Four-photon Rabi model with a Kerr term: can a converged truncation be trusted?

A doublet (σz = ±1, σ₊ = σ₋† = |↑⟩⟨↓|) couples to an untruncated oscillator a. In units of a's quantum,
H = a†a + 2.5σz + 0.012a†²a² + 0.004(a⁴ + a†⁴)(σ₊ + σ₋).
Among the states that H connects to |0,↓⟩ (no quanta), the lowest level seems to settle when a few are kept. Is that plateau the sector's ground energy?

Bounds are rounded outwards (lower ones down, upper ones up). Gaps and percentages come from the printed numbers, and the percentage for the plateau is rounded up.

a⁴σ₊ annihilates |0,↓⟩, and a†⁴σ₊ and a†⁴σ₋ alternately generate |0,↓⟩, |4,↑⟩, |8,↓⟩, |12,↑⟩, |16,↓⟩, …. In this chain d(n) = ⟨n|H|n⟩ and β(n) = ⟨n−1|H|n⟩², counting sites from 0.
|8j,↓⟩: d(2j) = 8j − 2.5 + 0.012(8j)(8j−1) = 0.768j² + 7.904j − 2.5, β(2j) = 0.000016(8j)(8j−1)(8j−2)(8j−3).
|8j+4,↑⟩: d(2j+1) = (8j+4) + 2.5 + 0.012(8j+4)(8j+3) = 0.768j² + 8.672j + 6.644, β(2j+1) = 0.000016(8j+4)(8j+3)(8j+2)(8j+1).
Thus d = −2.5, 6.644, 6.172, 16.084, 16.38, 27.06, 28.124, 39.572, … and β = 0, 0.000384, 0.02688, 0.19008, 0.69888, 1.86048, 4.080384, 7.8624, ….

Cut after sites 1, 2, 3, 4, 6 and 8, the chain gives the upper bounds −2.50004199, −2.50004200, −2.50004200, −2.50004200, −2.50004200 and −2.50004200.

Further along, a flat wave of alternating sign has about this energy:
n | (d(n) + d(n+1))/2 | β(n+1) | β(n+2) | mean d minus both √β
2 | 11.128 | 0.19008 | 0.69888 | 9.86
4 | 21.72 | 1.86048 | 4.080384 | 18.3
10 | 62.712 | 52.128384 | 74.71872 | 46.8
20 | 161.752 | 740.928384 | 895.44576 | 105
40 | 475.032 | 11155.584384 | 12295.26144 | 259
100 | 2336.472 | 419929.920384 | 436873.40928 | 1027
200 | 8510.872 | 6635879.040384 | 6769175.91168 | 3333
400 | 32379.672 | 105514394.880384 | 106571844.27648 | 11784

For any weight q > 0, a link can lower the energy by at most qψ(n)² + (β/q)ψ(n−1)², by a completed square. So H ≥ diag R, with R(n) = d(n) − q(n) − β(n+1)/q(n+1) and q(0) = 0. The weights q(2j) = 0.01(8j)(8j−1) and q(2j+1) = 0.01(8j+4)(8j+3) give
R(2j) = 0.768j² + 7.904j − 2.5 − 0.01(8j)(8j−1) − 0.0016(8j+2)(8j+1) = 0.0256j² + 7.9456j − 2.5032,
R(2j+1) = 0.768j² + 8.672j + 6.644 − 0.01(8j+4)(8j+3) − 0.0016(8j+6)(8j+5) = 0.0256j² + 7.9712j + 6.476.
So the lowest energy is E ≥ R(0) = −2.5032.

Now keep up to 3 sites exact. Beyond site 2, R(n) ≥ R(4) = 13.4904 ≥ x = −2.50006, so there the pivots of H − x, eliminated inwards by p(n) = d(n) − x − β(n+1)/p(n+1), are at least q(n). From q(3) = 1.32, rounding down:
p(2): 8.67206 − 0.19008/1.32 → 8.52806
p(1): 9.14406 − 0.02688/8.52806 → 9.1409
p(0): 0.00006 − 0.000384/9.1409 → 0.00001
All are positive, so E ≥ −2.50006. Each row below is a separate certificate, whose pivots keep more digits than the worked ones. With S = d(0) − E ≈ 4.20e-5:
last site kept | lower (pivots) | upper (chain cut there) | gap/S | time
1 | −2.50004222 | −2.50004199 | 0.0055 | 5 ms
2 | −2.5000420091 | −2.5000420087 | 9.5e-6 | 6 ms

So the plateau is the lowest level, to within 0.03% of S. The last trial state peaks on site 0, |0,↓⟩, with ⟨a†a⟩ ≈ 1.84e-5 and ⟨σz⟩ ≈ −1.000 (uncertified). The first bound is short by 7519% of S.